Ising model on the rectangular lattice: how to share the energy among clusters

The infinite rectangular lattice consists of the integer points (x, y), with metric R² = x² + 2y². Each site has a spin σ = ±1, and H = Σ J σᵢσⱼ, counting each pair once, with couplings labelled by symmetry class.

class | R² | example | pairs per site
1 | 1 | (0,0) to (1,0) | 1
2 | 2 | (0,0) to (0,1) | 1
3 | 3 | (0,0) to (1,1) | 2

Bound the ground-state energy per site, E₀, for (J₁, J₂, J₃) = (5, 2, 1), (10, 9, 5) and (−4, 2, −1).

With spatial averages C = ⟨σᵢσⱼ⟩, the energy per site is E = J₁C₁ + J₂C₂ + 2J₃C₃. If a cluster's energy ε averages to E over its symmetry images, then E₀ ≥ min ε. Equal shares divide each coefficient by the number of such terms in the cluster. Optimized shares, from a linear program, move weight between terms that are congruent under the lattice's symmetries. Consistent marginals also allow differences of congruent products that are not in H, which average to zero too. Every bound is checked exactly on all states. The clusters need not be nested, and a site's letter also stands for its value.

sites | cluster | terms in C₁, C₂, C₃ | states up to symmetry
5 | a (0,−1), b (−1,0), c (0,0), d (1,0), e (0,1) | 2, 2, 4 | 18
6 | a (0,0), b (1,0), c (2,0), d (0,1), e (1,1), f (2,1) | 4, 3, 4 | 24
8 | a (0,−1), b (−1,0), c (0,0), d (1,0), e (−1,1), f (0,1), g (1,1), k (0,2) | 4, 5, 8 | 88
9 | a (0,0), b (1,0), c (2,0), d (0,1), e (1,1), f (2,1), g (0,2), k (1,2), l (2,2) | 6, 6, 8 | 168
12 | a (−1,0), b (0,0), c (1,0), d (2,0), e (−1,1), f (0,1), g (1,1), k (2,1), l (−1,2), m (0,2), o (1,2), p (2,2) | 9, 8, 12 | 1120

The 5-site cluster can be checked by hand. The table below lists its states up to symmetry and a flip of all spins, with their sums of the terms in C₁, C₂, C₃, and their energies.
For (5, 2, 1), equal shares for (C₁, C₂, C₃) are (5/2, 1, 1/2), which gives ε₁ ≥ −5.
For (10, 9, 5), equal shares are (5, 9/2, 5/2), which gives ε₂ ≥ −11.
For (−4, 2, −1), equal shares are (−2, 1, −1/2), which gives ε₃ ≥ −4.

abcde | sums of its terms | 2ε₁ | 2ε₂ | 2ε₃
+++++ | 2, 2, 4 | 18 | 58 | −8
++++− | 2, 0, 0 | 10 | 20 | −8
+++−+ | 0, 2, 0 | 4 | 18 | 4
+++−− | 0, 0, 0 | 0 | 0 | 0
++−++ | −2, −2, 4 | −10 | −18 | 0
++−+− | −2, 0, 0 | −10 | −20 | 8
++−−+ | 0, −2, 0 | −4 | −18 | −4
+−+−+ | −2, 2, −4 | −10 | −22 | 16
+−−−+ | 2, −2, −4 | 2 | −18 | −8

For (5, 2, 1), take σ = −1 only where x + y ≡ 0 mod 2 (2-site cell). Its moments (C₁, C₂, C₃) are (−1, −1, 1), so E₀ ≤ −5. The table gives a lowest state of each cluster under equal shares, and its lower bounds. Gaps, in brackets, are relative to the ordering energy (a uniformly random configuration’s energy minus this one’s), 5. Consistent marginals gain nothing over optimized shares on these clusters. An entry “same” repeats the bound to its left.

sites | lowest state | equal | optimized
5 | ++−++ | −5 | same
6 | +−++−+ | −5 | same
8 | +−+−+−+− | −27/5 (8.0%) | −5
9 | +−++−++−+ | −5 | same
12 | +−+−+−+−+−+− | −5 | same

So E₀ = −5. On 8 sites equal shares pick +−+−+−+−, which, averaged over the cluster's symmetries, gives ⟨bf⟩ = 1 but ⟨ab⟩ = −1, although these are congruent.

For (10, 9, 5), take σ = −1 only where x ≡ 0 mod 2 (2-site cell). Its moments are (−1, 1, −1), so E₀ ≤ −11. Gaps, in brackets, are relative to the ordering energy, 11. Consistent marginals gain nothing over optimized shares on these clusters.

sites | lowest state | equal | optimized
5 | +−+−+ | −11 | same
6 | +−++−+ | −11 | same
8 | +−+−+−+− | −59/5 (7.3%) | −11
9 | +−++−++−+ | −11 | same
12 | +−+−+−+−+−+− | −11 | same

So E₀ = −11.

For (−4, 2, −1), take σ = +1 everywhere. Its moments are (1, 1, 1), so E₀ ≤ −4. Gaps, in brackets, are relative to the ordering energy, 4. Consistent marginals gain nothing over optimized shares on these clusters.

sites | lowest state | equal | optimized
5 | +++++ | −4 | same
6 | ++++++ | −4 | same
8 | ++++−−−− | −22/5 (10%) | −4
9 | +++++++++ | −4 | same
12 | ++++++++++++ | −4 | same

So E₀ = −4.

The linear programs for the two largest clusters took 0.07 s on 9 sites and 0.6 s on 12 sites.